Energy bounds for the spin-1 XX–Heisenberg chain with period-doubling bonds

An infinite chain has spins Sₙ of length 1 (ħ = 1). A bond of type A adds SˣₙSˣₙ₊₁ + SʸₙSʸₙ₊₁ to H, and one of type B adds 0.75 Sₙ·Sₙ₊₁. The letters are those of the infinite word that A → AB, B → AA generates. Bound the ground-state energy per site, e.

Bounds are rounded outwards (lower ones down, upper ones up). Gaps come from the printed bounds.

The word begins ABAAABABABAAABAAABAAABAB. The letter counts transform by [[1, 2], [1, 0]], with leading eigenvalue 2, so A and B have frequencies 2/3 and 1/3. Counting longer words in the substituted ones gives theirs likewise. Share each term equally among the windows of three spins that hold it. H is the sum of the windows' operators, so e is at least the mean of their lowest levels.

bonds | frequency | operator | lowest level
AA | 1/3 | 0.5 (Sˣ₁Sˣ₂ + Sʸ₁Sʸ₂) + 0.5 (Sˣ₂Sˣ₃ + Sʸ₂Sʸ₃) | −√6/2 ≈ −1.2247
AB | 1/3 | 0.5 (Sˣ₁Sˣ₂ + Sʸ₁Sʸ₂) + 0.375 S₂·S₃ | −1.1807
BA | 1/3 | 0.375 S₁·S₂ + 0.5 (Sˣ₂Sˣ₃ + Sʸ₂Sʸ₃) | −1.1807

So e ≥ −1.1954.

On four spins equal shares give −1.1677. Shares may depend on the word, if they still add up along the chain. These optimized and rounded ones do better:

bonds | frequency | operator | lowest level
AAA | 1/6 | 0.2 (Sˣ₁Sˣ₂ + Sʸ₁Sʸ₂) + 0.6 (Sˣ₂Sˣ₃ + Sʸ₂Sʸ₃) + 0.2 (Sˣ₃Sˣ₄ + Sʸ₃Sʸ₄) | −1.1821
AAB | 1/6 | 0.2 (Sˣ₁Sˣ₂ + Sʸ₁Sʸ₂) + 0.8 (Sˣ₂Sˣ₃ + Sʸ₂Sʸ₃) + 0.35 S₃·S₄ | −1.6773
ABA | 1/3 | 0 | 0
BAA | 1/6 | 0.4 S₁·S₂ + 0.8 (Sˣ₂Sˣ₃ + Sʸ₂Sʸ₃) + 0.2 (Sˣ₃Sˣ₄ + Sʸ₃Sʸ₄) | −1.7523
BAB | 1/6 | 0.4 S₁·S₂ + Sˣ₂Sˣ₃ + Sʸ₂Sʸ₃ + 0.35 S₃·S₄ | −2.2477

So e ≥ −1.1433.

On five spins equal shares give −1.1394. These optimized and rounded ones do better:

bonds | frequency | operator | lowest level
AAAB | 1/6 | 0.1 (Sˣ₁Sˣ₂ + Sʸ₁Sʸ₂) + 0.3 (Sˣ₂Sˣ₃ + Sʸ₂Sʸ₃) + 0.3 (Sˣ₃Sˣ₄ + Sʸ₃Sʸ₄) + 0.1 S₄·S₅ | −0.9457
AABA | 1/6 | 0.2 (Sˣ₁Sˣ₂ + Sʸ₁Sʸ₂) + 0.5 (Sˣ₂Sˣ₃ + Sʸ₂Sʸ₃) + 0.25 S₃·S₄ + 0.1 (Sˣ₄Sˣ₅ + Sʸ₄Sʸ₅) | −1.2714
ABAA | 1/6 | 0.1 (Sˣ₁Sˣ₂ + Sʸ₁Sʸ₂) + 0.3 S₂·S₃ + 0.5 (Sˣ₃Sˣ₄ + Sʸ₃Sʸ₄) + 0.2 (Sˣ₄Sˣ₅ + Sʸ₄Sʸ₅) | −1.3444
ABAB | 1/6 | 0.1 (Sˣ₁Sˣ₂ + Sʸ₁Sʸ₂) + 0.25 S₂·S₃ + 0.4 (Sˣ₃Sˣ₄ + Sʸ₃Sʸ₄) + 0.15 S₄·S₅ | −1.1384
BAAA | 1/6 | 0.1 S₁·S₂ + 0.3 (Sˣ₂Sˣ₃ + Sʸ₂Sʸ₃) + 0.3 (Sˣ₃Sˣ₄ + Sʸ₃Sʸ₄) + 0.1 (Sˣ₄Sˣ₅ + Sʸ₄Sʸ₅) | −0.9457
BABA | 1/6 | 0.15 S₁·S₂ + 0.4 (Sˣ₂Sˣ₃ + Sʸ₂Sʸ₃) + 0.2 S₃·S₄ + 0.1 (Sˣ₄Sˣ₅ + Sʸ₄Sʸ₅) | −1.0647

So e ≥ −1.1184.

From above, cut the chain into blocks in symmetrized ground states, so that cut bonds average to zero. For example, open blocks have ground energies −1.414 for A, −1.500 for B, −3.575 for AAA, −3.522 for AAB, −3.451 for ABA and −3.495 for BAB. Optimized cuts give e ≤ −0.735 for blocks of up to 2 spins, −0.883 for 4, −0.940 for 6, −0.977 for 8 and −0.993 for 10. With up to six, the main blocks are BAAAB (32% of the spins), AABAA (17%) and BABAB (17%). After 10 substitutions A and B become blocks of 1024 and 1024 spins that tile the chain with the frequencies of A and B. On them, matrix-product states of bond dimension 16 have energies of at most −1102.02 and −1102.02, so the mean energy over the mean length gives e ≤ −1.076.

In the optimized lower bounds below, each window may pass to the next any operator on their common spins, which can beat the shares printed above. A gap is the distance to −1.076, as a fraction of |e| ≈ 1.076.

spins | words | equal shares | gap | optimized | gap | time
3 | 3 | −1.1954 | 11% | −1.178 | 9.5% | 0.2 s
4 | 5 | −1.1677 | 8.5% | −1.139 | 5.9% | 0.9 s
5 | 6 | −1.1394 | 5.9% | −1.112 | 3.3% | 9 s

Hence −1.112 ≤ e ≤ −1.076. The lower bound comes from the optimized windows of five spins in this table, by a separate certificate that is not printed.